Three proposed lower bounds for 8 electrons (4 up, 4 down) in a 2D trap

In the 2D continuum and in oscillator units, 8 electrons (4 up, 4 down) have H = Σ (pᵢ² + rᵢ²)/2 + Σ 0.3/rᵢⱼ, with 28 pairs. E is the lowest energy.
Test these claims.
(a) The oscillator shells give at least 16, and by convexity the classical potential energy is at least 12.6/2.4^(1/3), so E ≥ 16 + 12.6/2.4^(1/3).
(b) The ground state without repulsion, at 16, has a mean rᵢⱼ² of 30/7. By Jensen's inequality E ≥ 16 + 8.4/√(30/7).
(c) Use 1/r ≥ 3/(2·2.3) − r²/(2·2.3³). Each electron's 7 partners reduce its spring constant by 2.1/2.3³, and the terms rᵢ·rⱼ average to zero, so E ≥ 16·√(1 − 2.1/2.3³) + 12.6/2.3.

Final and intermediate bounds are rounded outwards (lower ones down, upper ones up) unless marked otherwise, with their coefficients rounded in the safe direction. The gap comes from the printed bounds.

1. A determinant. Fill the unit oscillator's orbitals, labelled by right and left circular quanta: (0,0) (1,0) (0,1) (2,0) for both spins. The pair distribution follows from the form factors ⟨a|e^(ik·r)|b⟩, quoted without e^(−x/2), where x = k²/2. Each mode contributes the Laguerre polynomial Lₙ(y) on the diagonal, and the squared modulus (m!/n!)y^(n−m)[Lₘ^(n−m)(y)]² between m < n quanta, with y = x/2. The squared form factors between different orbitals are x/2 for (0,0)(1,0), (0,0)(0,1); x²/8 for (0,0)(2,0); x²/4 for (1,0)(0,1); x − x²/2 + x³/16 for (1,0)(2,0); x³/16 for (0,1)(2,0).
The diagonal form factors sum to 8 − 4x + x²/4, whose square is 64 − 64x + 20x² − 2x³ + x⁴/16.
Exchange removes the sum of all squared moduli, 4 + 3x²/2 + x⁴/64 (each spin).
Halving the rest, Σ⟨e^(ik·rᵢⱼ)⟩ = (28 − 32x + 17x²/2 − x³ + x⁴/64)e^(−x). By Fourier transformation, xʲe^(−x) adds to ⟨rˢ⟩ the Gaussian's value times (−s/2)(1 − s/2)…(j − 1 − s/2).
In Σ⟨1/rᵢⱼ⟩ the powers of x count as 1, 1/2, 3/4, 15/8, … times √(π/2), which gives (28 − 16 + 51/8 − 15/8 + 105/1024)·√(π/2) ≤ 20.809.
No particle can lose a quantum, so the centre of mass is in its ground state, and the relative motion has the oscillator energy 8 + 7 = 15, half of it kinetic.

2. The upper bound. Stretching only the relative coordinates by t gives ⟨H⟩ ≤ 1 + 15/(2t²) + 15t²/2 + 6.2427/t. At t = 1.1, E ≤ 21.949.

3. A bound that holds. 1/r is convex in r², so 1/r ≥ 3/(2d) − r²/(2d³) for any d > 0, which leaves a solvable oscillator. The sum of rᵢⱼ² is the particle number times the sum of squared distances from the centre of mass, so only the relative modes soften, to a frequency Ω. Here Ω² = 1 − 2.4/d³ and the constant is 12.6/d. Filling shells, the relative modes give at least 15Ω. At and near the optimized d:
d = 2: Ω = √(1 − 2.4/2³) ≥ 0.8366 and E ≥ 1 + 15·0.8366 + 12.6/2 = 19.849
d = 2.2: Ω = √(1 − 2.4/2.2³) ≥ 0.8801 and E ≥ 1 + 15·0.8801 + 12.6/2.2 ≥ 19.928
d = 2.8: Ω = √(1 − 2.4/2.8³) ≥ 0.9437 and E ≥ 1 + 15·0.9437 + 12.6/2.8 ≥ 19.655

4. The claims.
(a) comes to 25.410 (rounded down), and is false: the trial state lies at least 3.461 below it. Both numbers use the whole trap.
(b) comes to about 20.058, which the bounds here don't decide. The argument fails. Jensen's inequality needs the mean rᵢⱼ² of the interacting state, which is free to expand.
(c) comes to about 20.032, which the bounds here don't decide. The argument fails. Σ rᵢ·rⱼ over pairs can be as low as −Σ rᵢ²/2, which replaces 7 by 8 for the relative modes.

Result: 19.928 ≤ E ≤ 21.949. The gap is 34.0% of the trial energy's rise above the free level, 21.949 − 16 = 5.949.